Ten impenetrable particles of unequal masses

Point particles of masses 2, 3, 2, 3, 6, 2, 6, 3, 2 and 6 keep that order in a hard box of length 1. H = −Σ(1/mᵢ)∂ᵢ², and ψ vanishes at every contact, so this is a billiard in a 10-simplex. Bound its ground energy E, in units of π².

Bounds are rounded outwards (lower ones down, upper ones up). Percentages come from the printed bounds.

Equal masses m are free fermions with E = 385/m, and adding mass lowers E, so 385/6 ≤ E ≤ 385/2.

Let s₀, …, s₁₀ be the gaps. Their product φ is positive, and its local energy Hφ/φ, whose minimum is a lower bound (Barta), is 1/(s₀s₁) + 2/(3s₁s₂) + 1/(s₂s₃) + 2/(3s₃s₄) + 1/(3s₄s₅) + 1/(s₅s₆) + 1/(3s₆s₇) + 2/(3s₇s₈) + 1/(s₈s₉) + 1/(3s₉s₁₀). Apply AM–GM with the weights (8, 4, 6, 5, 3, 7, 3, 5, 6, 5)/52. The resulting monomial is least at s = (8, 12, 10, 11, 8, 10, 10, 8, 11, 11, 5)/104, so π²E ≥ 8×52³/(5⁵·8²⁴·10³⁰·11³³·12²⁸·14⁷·15¹⁰·16⁸·18⁶·30⁵)^(1/52), or E ≥ 79.67.

Dropping the kinetic energy of every (k + 1)-th particle turns it into a wall that may stand anywhere. A block between walls costs e/length², and by Hölder the blocks together cost at least (Σ∛e)³. Unequal blocks are triangles and tetrahedra, certified by finite elements. Their e and all cube roots are rounded down.

k | frozen particles | blocks' masses and e | cost
1 | 1, 3, 5, 7, 9 | (3) 1/3; (3) 1/3; (2) 1/2; (3) 1/3; (6) 1/6 | (0.693 + 0.693 + 0.793 + 0.693 + 0.550)³ ≥ 40.07
1 | 2, 4, 6, 8, 10 | (2) 1/2; (2) 1/2; (6) 1/6; (6) 1/6; (2) 1/2 | (0.793 + 0.793 + 0.550 + 0.550 + 0.793)³ ≥ 42.10
2 | 1, 4, 7, 10 | (3, 2) 2.062; (6, 2) 1.555; (3, 2) 2.062 | (1.272 + 1.158 + 1.272)³ ≥ 50.73
2 | 2, 5, 8 | (2) 1/2; (2, 3) 2.062; (2, 6) 1.555; (2, 6) 1.555 | (0.793 + 1.272 + 1.158 + 1.158)³ ≥ 84.08
2 | 3, 6, 9 | (2, 3) 2.062; (3, 6) 1.214; (6, 3) 1.214; (6) 1/6 | (1.272 + 1.066 + 1.066 + 0.550)³ ≥ 61.81
3 | 1, 5, 9 | (3, 2, 3) 5.325; (2, 6, 3) 4.622; (6) 1/6 | (1.746 + 1.665 + 0.550)³ ≥ 62.14
3 | 2, 6, 10 | (2) 1/2; (2, 3, 6) 4.415; (6, 3, 2) 4.415 | (0.793 + 1.640 + 1.640)³ ≥ 67.56
3 | 3, 7 | (2, 3) 2.062; (3, 6, 2) 4.622; (3, 2, 6) 4.358 | (1.272 + 1.665 + 1.633)³ ≥ 95.44
3 | 4, 8 | (2, 3, 2) 6.265; (6, 2, 6) 3.514; (2, 6) 1.555 | (1.843 + 1.520 + 1.158)³ ≥ 92.40

Each particle moves in k of its k + 1 rows, so E ≥ 40.07 + 42.10 ≥ 82.17, E ≥ (50.73 + 84.08 + 61.81)/2 ≥ 98.31 and E ≥ (62.14 + 67.56 + 95.44 + 92.40)/3 ≥ 105.8. From above, try Πsᵃ, with a power a for each gap.

gap | adjacent Σ1/m | a | Σ(1/m)/(2a − 1) | mean s
s₀ | 1/2 | 5/4 | 1/3 | 3.5/41.5 = 0.084
s₁ | 1/2 + 1/3 = 5/6 | 3/2 | 5/12 | 4/41.5 = 0.096
s₂ | 1/3 + 1/2 = 5/6 | 3/2 | 5/12 | 4/41.5 = 0.096
s₃ | 1/2 + 1/3 = 5/6 | 3/2 | 5/12 | 4/41.5 = 0.096
s₄ | 1/3 + 1/6 = 1/2 | 5/4 | 1/3 | 3.5/41.5 = 0.084
s₅ | 1/6 + 1/2 = 2/3 | 3/2 | 1/3 | 4/41.5 = 0.096
s₆ | 1/2 + 1/6 = 2/3 | 3/2 | 1/3 | 4/41.5 = 0.096
s₇ | 1/6 + 1/3 = 1/2 | 5/4 | 1/3 | 3.5/41.5 = 0.084
s₈ | 1/3 + 1/2 = 5/6 | 3/2 | 5/12 | 4/41.5 = 0.096
s₉ | 1/2 + 1/6 = 2/3 | 3/2 | 1/3 | 4/41.5 = 0.096
s₁₀ | 1/6 | 1 | 1/6 | 3/41.5 = 0.072

With Σ(2a + 1) = 41.5 and the fourth column's sum, Dirichlet's integral gives π²E ≤ 40.5×39.5×(23/6)/4. A polynomial factor improves on it:

degree | terms | E ≤ | excess over 105.8 | time
0 | 1 | 155.4 | 47% | 8 ms
1 | 11 | 153.5 | 45% | 9 ms
2 | 66 | 141.9 | 34% | 20 ms
3 | 286 | 138.9 | 31% | 0.2 s

So 105.8 ≤ E ≤ 138.9, where the lower bound is that of k = 3. The last trial state has the mean gaps (0.085, 0.101, 0.101, 0.101, 0.086, 0.094, 0.093, 0.085, 0.100, 0.093, 0.061).